Quantum Max Cut on a graph with 12 vertices and 25 edges

On 12 qubits, hᵢⱼ = (1 − SWAPᵢⱼ)/2 projects on a singlet. Bound the top eigenvalue λ of Σ hᵢⱼ over the 25 edges 1–2, 1–5, 1–10, 2–3, 2–7, 2–8, 2–12, 3–4, 3–7, 3–8, 3–12, 4–5, 4–10, 5–6, 5–9, 5–11, 6–7, 6–10, 7–8, 7–12, 8–9, 8–12, 9–10, 10–11, 11–12.

Bounds are rounded outwards (lower ones down, upper ones up). Percentages come from the printed bounds, and the share of λ that the matching achieves is rounded down.

Any state's score bounds λ from below. A maximum cut, {1,4,6,8,9,11,12} | {2,3,5,7,10}, misses 2–3, 2–7, 3–7, 8–9, 8–12, 11–12, and scores 19/2 as a product state. Singlets on the matching 1–10, 2–12, 3–4, 5–11, 6–7, 8–9 leave 1/4 on the other edges, and score 6 + 19/4 = 10.75.

From above, a star of d edges has Σh ≤ (d+1)/2, so the positive parts of 2⟨h⟩ − 1 form a fractional matching. Its dual, yᵢ + yⱼ ≥ 1 with y = 1/2 on every vertex, gives λ ≤ (25 + 6)/2 = 15.5.

Squares of Hermitian operators are nonnegative, and expand by h² = h and {hᵢⱼ, hᵢₖ} = (hᵢⱼ + hᵢₖ − hⱼₖ)/2. Images are under the 240 symmetries generated by (8 12)(9 11), (5 10), (6 9)(7 8), (1 4)(2 3) and (3 7)(4 6).
  (5 − 3h₁,₂ − 2(h₁,₅ + h₁,₁₀))² = 25 − 15h₁,₂ − 11(h₁,₅ + h₁,₁₀) − 3(h₂,₅ + h₂,₁₀) − 2h₅,₁₀, weight 13, 5 images
  (5 − 2(h₁,₂ + h₂,₃ + h₂,₇ + h₂,₈ + h₂,₁₂))² = 25 − 8(h₁,₂ + h₂,₃ + h₂,₇ + h₂,₈ + h₂,₁₂) − 2(h₁,₃ + h₁,₇ + h₁,₈ + h₁,₁₂ + h₃,₇ + h₃,₈ + h₃,₁₂ + h₇,₈ + h₇,₁₂ + h₈,₁₂), weight 14, 5 images
  (3 − (h₁,₅ + h₄,₅ + h₅,₆ + h₅,₉ + h₅,₁₁))² = 9 − 3(h₁,₅ + h₄,₅ + h₅,₆ + h₅,₉ + h₅,₁₁) − 0.5(h₁,₄ + h₁,₆ + h₁,₉ + h₁,₁₁ + h₄,₆ + h₄,₉ + h₄,₁₁ + h₆,₉ + h₆,₁₁ + h₉,₁₁), weight 55, 2 images
The weighted sum is ≥ 0, with constant 5×13×25 + 5×14×25 + 2×55×9 = 4365. Dropping non-edges, each coefficient of −h should reach 308:
  1–2, 3–4, 6–7, 8–9, 11–12: 13×15 + 14×8 = 307, short by 1 each
  10 edges like 1–5: 13×11 + 55×3 = 308
  10 edges like 2–3: 2×14×8 + 3×14×2 = 308
Since h ≤ 1, λ ≤ (4365 + 5)/308 < 14.1884.

Diagonalization certifies 12.1257 ≤ λ ≤ 12.1258. Measured from the lower end, the stars are 28% off and these squares 17%. At level k of a hierarchy, a semidefinite program finds the best sum of squares of degree-k polynomials in Paulis or swaps:
  Pauli level 1 (7 moments): λ ≤ 16.7914, 38% off
  swap level 1 (43 moments): λ ≤ 12.9110, 6.5% off
  Pauli level 2 (43 moments): λ ≤ 12.3874, 2.2% off

Uncertified ⟨h⟩ at swap level 1 (in brackets, one of several top eigenstates, symmetrized), for one edge of each symmetry class: 0.75 (0.70) on 1–2, 0.54 (0.52) on 1–5, 0.38 (0.34) on 2–3.

Total spin 6 scores 0. For each lower total spin S, the top eigenvalue, and its bound from swap level 1 with ⟨hS²⟩ = S(S+1)⟨h⟩ imposed:
  S = 5, irrep [11,1], dimension 12 − 1 = 11: x/2 ≈ 3.686, where x² − 9x + 12 = 0; bound 3.746
  S = 4, irrep [10,2], dimension 66 − 12 = 54: 6.719; bound 7.070
  S = 3, irrep [9,3], dimension 220 − 66 = 154: 9.272; bound 9.654
  S = 2, irrep [8,4], dimension 495 − 220 = 275: 11.252; bound 11.501
  S = 1, irrep [7,5], dimension 792 − 495 = 297: 12.034; bound 12.590
  S = 0, irrep [6,6], dimension 924 − 792 = 132: 12.126; bound 12.847
Only S = 0 and 1 have bounds reaching λ.

By the printed squares alone, the matching achieves 10.75/14.1884 ≥ 75.7% of λ.